Bottom of the lowest band, from local energies, in a one-dimensional lattice without a centre of inversion

A particle in the infinite continuum has H = −∇² + V, where

V = 3 C₁ + 1.5 C₂ + 2 C₃
C₁ = cos x
C₂ = cos 2x
C₃ = sin 2x

Here x is the position times the lattice's wave number b, and energies are in units of ħ²b²/2m. Bound the least energy E₀, which is measured from V's mean.

Bounds are rounded outwards (lower ones down, upper ones up). Percentages come from the printed numbers.

Term by term V ≥ −(3×1 + 1.5×1 + 2×1) = −6.5, and subdividing the cell proves V ≥ v = −4.16. To improve on E₀ ≥ −4.16, write H = (∇ + ∇S)†·(∇ + ∇S) + ε, with S real and periodic. Here ε = V + ∇²S − |∇S|² is the local energy of exp(−S). The first term is nonnegative and annihilates exp(−S), so min ε ≤ E₀ ≤ max ε (Barta).

Build S from C₁, C₂ and C₃. Each symmetrized wave C below has −∇²C = tC, so its coefficient in ∇Cᵢ·∇Cⱼ is that in CᵢCⱼ times (tᵢ + tⱼ − t)/2.

wave | t | size at most
C₁ | 1 | 1
C₂ | 4 | 1
C₃ | 4 | 1
C₄ = sin x | 1 | 1
C₅ = cos 3x | 9 | 1
C₆ = sin 3x | 9 | 1
C₇ = cos 4x | 16 | 1
C₈ = sin 4x | 16 | 1

C₁² = 1/2 + (1/2) C₂, so |∇C₁|² = 1/2 − (1/2) C₂
C₁C₂ = (1/2) C₁ + (1/2) C₅, so ∇C₁·∇C₂ = C₁ − C₅
C₁C₃ = (1/2) C₄ + (1/2) C₆, so ∇C₁·∇C₃ = C₄ − C₆
C₂² = 1/2 + (1/2) C₇, so |∇C₂|² = 2 − 2 C₇
C₂C₃ = (1/2) C₈, so ∇C₂·∇C₃ = −2 C₈
C₃² = 1/2 − (1/2) C₇, so |∇C₃|² = 2 + 2 C₇

For S = s₁C₁ + s₂C₂ + s₃C₃, ε has mean −0.5 s₁² − 2 s₂² − 2 s₃², and its terms include C₁ times 3 − s₁ − 2 s₁s₂, C₂ times 1.5 − 4 s₂ + 0.5 s₁² and C₃ times 2 − 4 s₃.

The coefficients 3, 0.375 and 0.5 would make ∇²S cancel V. Tuned for a term-by-term estimate, S = 0.37 C₂ + 0.37 C₃ gives
ε = −0.5476 + 3 C₁ + 0.02 C₂ + 0.52 C₃ + 0.5476 C₈.
The waves add up to at most 4.088 in size, so E₀ ≥ −4.64, which is no better than v.

Tuned for the true minimum, S = 0.55 C₁ + 0.19 C₂ + 0.35 C₃ gives
ε = −0.46845 + 2.241 C₁ + 0.89125 C₂ + 0.6 C₃ − 0.385 C₄ + 0.209 C₅ + 0.385 C₆ − 0.1728 C₇ + 0.266 C₈.
Subdivision proves −2.48 ≤ ε ≤ 3.3 everywhere.

Since min ε is concave in S, it can be maximized numerically, and then proved by subdivision. The listed waves join S in order of their terms' sizes in the last ε above. The shortfall is measured from the upper end of −2.13033795 ≤ E₀ ≤ −2.13033794, which Ritz's method and a Schur complement give in 55 fully symmetric functions (the ground state is positive, so it has that symmetry).

waves in S | rounded coefficients of C₁, C₂, C₃ | E₀ ≥ | relative shortfall | time
C₁, C₂ and C₃ | 0.55, 0.19, 0.34 | −2.48 | 16% | 10 ms
+ C₄, C₆ | 0.97, 0.098, 0.19 | −2.26 | 6.1% | 11 ms
+ C₅, C₇, C₈ | 1.4, 0.29, 0.15 | −2.1353 | 0.23% | 38 ms
+ 8 more from the previous row's ε | 1.6, 0.36, 0.13 | −2.13084 | 0.024% | 56 ms
+ 16 more from the previous row's ε | 1.6, 0.39, 0.12 | −2.1303472 | 0.00043% | 0.1 s

The dual of the first row minimizes the energy over densities subject only to the uncertainty relation ⟨−∇²⟩ ≥ (1/4) ⟨C₁⟩²/⟨1/2 − (1/2) C₂⟩ and those for other mixtures of C₁, C₂ and C₃. These means are uncertified:

mean of | relaxed density | ground state
C₁ | −0.62 | −0.63
C₂ | −0.006 | 0.017
C₃ | −0.60 | −0.55
−∇² | 0.58 | 0.82

Second-order perturbation theory gives −3²×(1/2)/1 − 1.5²×(1/2)/4 − 2²×(1/2)/4 ≈ −5.281, which is provably too low, by about 148% of |E₀|.